The terms of spin 3 of h¹⁴ with Coulomb repulsion on a sphere: a test of Hund's first rule by pair counting

14 electrons occupy the 22 states of one l = 5 shell, without spin–orbit coupling. With n_λ the number of pairs of orbital angular momentum λ,
H = 100 n₀ + 24 n₁ + 26 n₂ + n₃ + 4 n₄ − 11 n₅ − 5 n₆ − 16 n₇ − 5 n₈ − 14 n₉ + 21 n₁₀,
scaled and rounded from Coulomb repulsion on a sphere's surface, less its monopole part. Bound E, the lowest of the 213 terms of spin 3, and compare it with the term that Hund's rules pick.

Bounds are rounded outwards (lower ones down, upper ones up), the certificate's collected terms down, and the distance to Hund's term up. Gaps and percentages come from the printed numbers.

Hund's term ⁹Q occurs once and contains the determinant with m = 5, …, −5 up and m = 5, 4, 3 down. That has n₀ = 3/11, n₁ = 42/11, n₂ = 15/11, n₃ = 98/11, n₄ = 27/11, n₅ = 14, n₆ = 39/11, n₇ ≈ 19.80, n₈ = 51/11, n₉ ≈ 26.48 and n₁₀ = 63/11, so, from the unrounded numbers, E(⁹Q) ≈ −588.96. Likewise m = 5, 4, 3, 2, 1, 0, −1, −2, −3, −4 up and m = 5, 4, 3, 2 down is a ⁷Y state with n₀ = 3/11, n₁ = 36/11, n₂ = 15/11, n₃ = 84/11, n₄ ≈ 2.50, n₅ = 166/13, n₆ ≈ 4.16, n₇ ≈ 19.12, n₈ ≈ 6.08, n₉ ≈ 26.20 and n₁₀ ≈ 7.63, so, from the unrounded numbers, E ≤ −545.1.

Minimizing ⟨H⟩ over mean n_λ ≥ 0, under conditions that every state obeys, bounds E from below. Of the 91 pairs, spin 3 makes Y = n₁ + n₃ + n₅ + n₇ + n₉ = S(S + 1)/2 + 3·14·12/8 = 69 triplets. So E ≥ −1214.0, at n₆ = 22 and n₇ = 69. The squares of the charge and spin multipoles of rank k ≤ 10 can't be negative: G_k = 14 + 2 Σ R_k n_λ ≥ 0 and G′_k = 42 + 2 (Σ_(λ odd) − 3 Σ_(λ even)) R_k n_λ ≥ 0, with the 6j symbol R_k = 11(−1)^λ{5 5 λ; 5 5 k}. The eight holes form pairs too. In a channel of w = 2λ + 1 (singlet) or 3(2λ + 1) (triplet) states, reordering the operators counts h_λ = n_λ + w(1 − 2·14/22) ≥ 0 of them, so n₀ ≥ 3/11, n₁ ≥ 27/11, n₂ ≥ 15/11, n₃ ≥ 63/11, n₄ ≥ 27/11, n₅ ≥ 9, n₆ ≥ 39/11, n₇ ≥ 135/11, n₈ ≥ 51/11, n₉ ≥ 171/11 and n₁₀ ≥ 63/11. With v particles unpaired (the seniority), the quasi-spin Casimir gives n₀ = (14 − v)(10 − v)/44. The levels divide into 32 with v = 6 and 181 with v = 8, so n₀ ≤ 8/11.

Each step imposes the violated condition that raises the bound most. Only the closest runners-up are named, and bounds come from the unrounded minima.
1. G₂ = 14 + (390 n₀ + 351 n₁ + 277 n₂ + 176 n₃ + 60 n₄ − 55 n₅ − 149 n₆ − 198 n₇ − 174 n₈ − 45 n₉ + 225 n₁₀)/195 is −72.9 there. Imposing G₂ ≥ 0 gives E ≥ −918.7, at n₄ ≈ 17.48, n₆ ≈ 4.52 and n₉ = 69. In its place, n₁₀ ≥ 63/11 would give −1065.1, n₁ ≥ 27/11 would give −1115.9 and n₃ ≥ 63/11 would give −1116.7.
2. G₄ = 14 + (234 n₀ + 156 n₁ + 36 n₂ − 69 n₃ − 107 n₄ − 60 n₅ + 36 n₆ + 96 n₇ + 36 n₈ − 108 n₉ + 36 n₁₀)/117 is −64.3 there. Imposing G₄ ≥ 0 gives E ≥ −669.2, at n₃ ≈ 29.65, n₆ = 22, n₇ ≈ 18.95 and n₉ ≈ 20.40. In its place, n₇ ≥ 135/11 would give −839.3, G′₃ (which was −63) would give −847.8 and G₃ (which was −36) would give −851.6.
3. G₆ = 14 + (13260 n₀ + 3978 n₁ − 5066 n₂ − 5032 n₃ + 2040 n₄ + 5015 n₅ − 1271 n₆ − 4878 n₇ + 4614 n₈ − 1665 n₉ + 225 n₁₀)/6630 is −31.8 there. Imposing G₆ ≥ 0 gives E ≥ −618.1, at n₃ ≈ 26.81, n₅ ≈ 27.29, n₆ = 22, n₇ ≈ 13.07 and n₉ ≈ 1.83. In its place, n₀ ≥ 3/11 would give −651.6.
4. Imposing n₀ ≥ 3/11 gives E ≥ −602.2, at n₀ = 3/11, n₃ ≈ 26.16, n₅ ≈ 26.40, n₆ = 239/11, n₇ ≈ 13.14 and n₉ ≈ 3.30. In its place, n₁₀ ≥ 63/11 would give −608.7.
5. Imposing n₁₀ ≥ 63/11 gives E ≥ −592.7, at n₀ = 3/11, n₃ ≈ 18.03, n₅ ≈ 22.24, n₆ = 16, n₇ ≈ 15.67, n₉ ≈ 13.06 and n₁₀ = 63/11. In its place, G₁₀ (which was −5.1) would give −594.6.
6. Imposing n₂ ≥ 15/11 gives E ≥ −586.4, at n₀ = 3/11, n₂ = 15/11, n₃ ≈ 15.72, n₅ ≈ 22.08, n₆ = 161/11, n₇ ≈ 16.15, n₉ ≈ 15.04 and n₁₀ = 63/11. In its place, n₄ ≥ 27/11 would give −590.7.
7. Imposing n₄ ≥ 27/11 gives E ≥ −584.4, at n₀ = 3/11, n₂ = 15/11, n₃ ≈ 14.80, n₄ = 27/11, n₅ ≈ 21.39, n₆ = 134/11, n₇ ≈ 18.21, n₉ ≈ 14.60 and n₁₀ = 63/11. In its place, n₈ ≥ 51/11 would give −585.6.
8. Imposing n₈ ≥ 51/11 gives E ≥ −583.6, at n₀ = 3/11, n₂ = 15/11, n₃ ≈ 15.61, n₄ = 27/11, n₅ ≈ 18.02, n₆ = 83/11, n₇ ≈ 18.85, n₈ = 51/11, n₉ ≈ 16.52 and n₁₀ = 63/11. In its place, G₁ (which was −23) would give −584.1.
9. Imposing n₁ ≥ 27/11 gives E ≥ −583.3, at n₀ = 3/11, n₁ = 27/11, n₂ = 15/11, n₃ ≈ 10.32, n₄ = 27/11, n₅ ≈ 12.83, n₆ = 83/11, n₇ ≈ 17.90, n₈ = 51/11, n₉ ≈ 25.49 and n₁₀ = 63/11. In its place, G₁ (which was −14) would give −583.4.
Now all 32 hold. For a certificate, subtract the conditions with rounded multipliers, collect terms, and give all 91 pairs the lowest coefficient:
H ≥ H − 12.506 G₂ − 4.9276 G₄ − 1.6076 G₆ − 58.569 h₀ − 1.6507 h₁₀ − 4.5986 h₂ − 0.81556 h₄ − 0.17639 h₈ − 0.11538 h₁ + 9.5097 (Y − 69)
≥ −887.946 + 3.348 n₀ + 3.348 n₁ + 3.348 n₂ + 3.348 n₃ + 3.348 n₄ + 3.348 n₅ + 3.347 n₆ + 3.347 n₇ + 3.347 n₈ + 3.347 n₉ + 3.348 n₁₀
≥ −887.946 + 91·3.347 ≥ −583.4. The unrounded certificate, which isn't printed, proves the stronger −583.3.

The best S = 3 vector in 226 determinants, with n_λ ≈ 0.27, 3.27, 1.36, 7.64, 2.50, 12.77, 4.16, 19.12, 6.08, 26.20, 7.63, gives E ≤ −545.1. Its excess of 38.3 over −583.4 comes from the certificate's terms (multiplier times value in the unrounded state), led by 4.9276·3.00 for G₄ (39%), 12.506·1.18 for G₂ (39%), 1.6076·3.14 for G₆ (13%) and 1.6507·1.91 for h₁₀ (8%). The linear program (7 ms) leaves a gap of 87% of 43.9, that vector's distance to ⁹Q. For O cubic in the fermion operators, O†O + OO† ≥ 0 has no three-body part. These T1 and T2 conditions (0.2 s) raise the bound to −565.7 (gap 47%).
So 23.2 ≤ E − E(⁹Q) ≤ 43.9, with the lower bound from the run with T1 and T2, whose own certificate isn't printed. The terms of spin 3 obey Hund's first rule, as is proved from step 6 on.

Lower and upper bounds on the lowest term of each spin, measured from ⁹Q:
S | how many | linear program | + T1, T2 | at most
4 | 13 | −32.4 | −20.9 | −1.1
3 | 213 | 5.6 | 23.2 | 43.9
2 | 1,198 | 34.1 | 57.1 | 79.7
1 | 2,612 | 53.3 | 79.9 | 105.1
0 | 1,638 | 63.0 | 95.2 | 117.7
The ground state has S = 4, and a change of spin costs at least 24.3.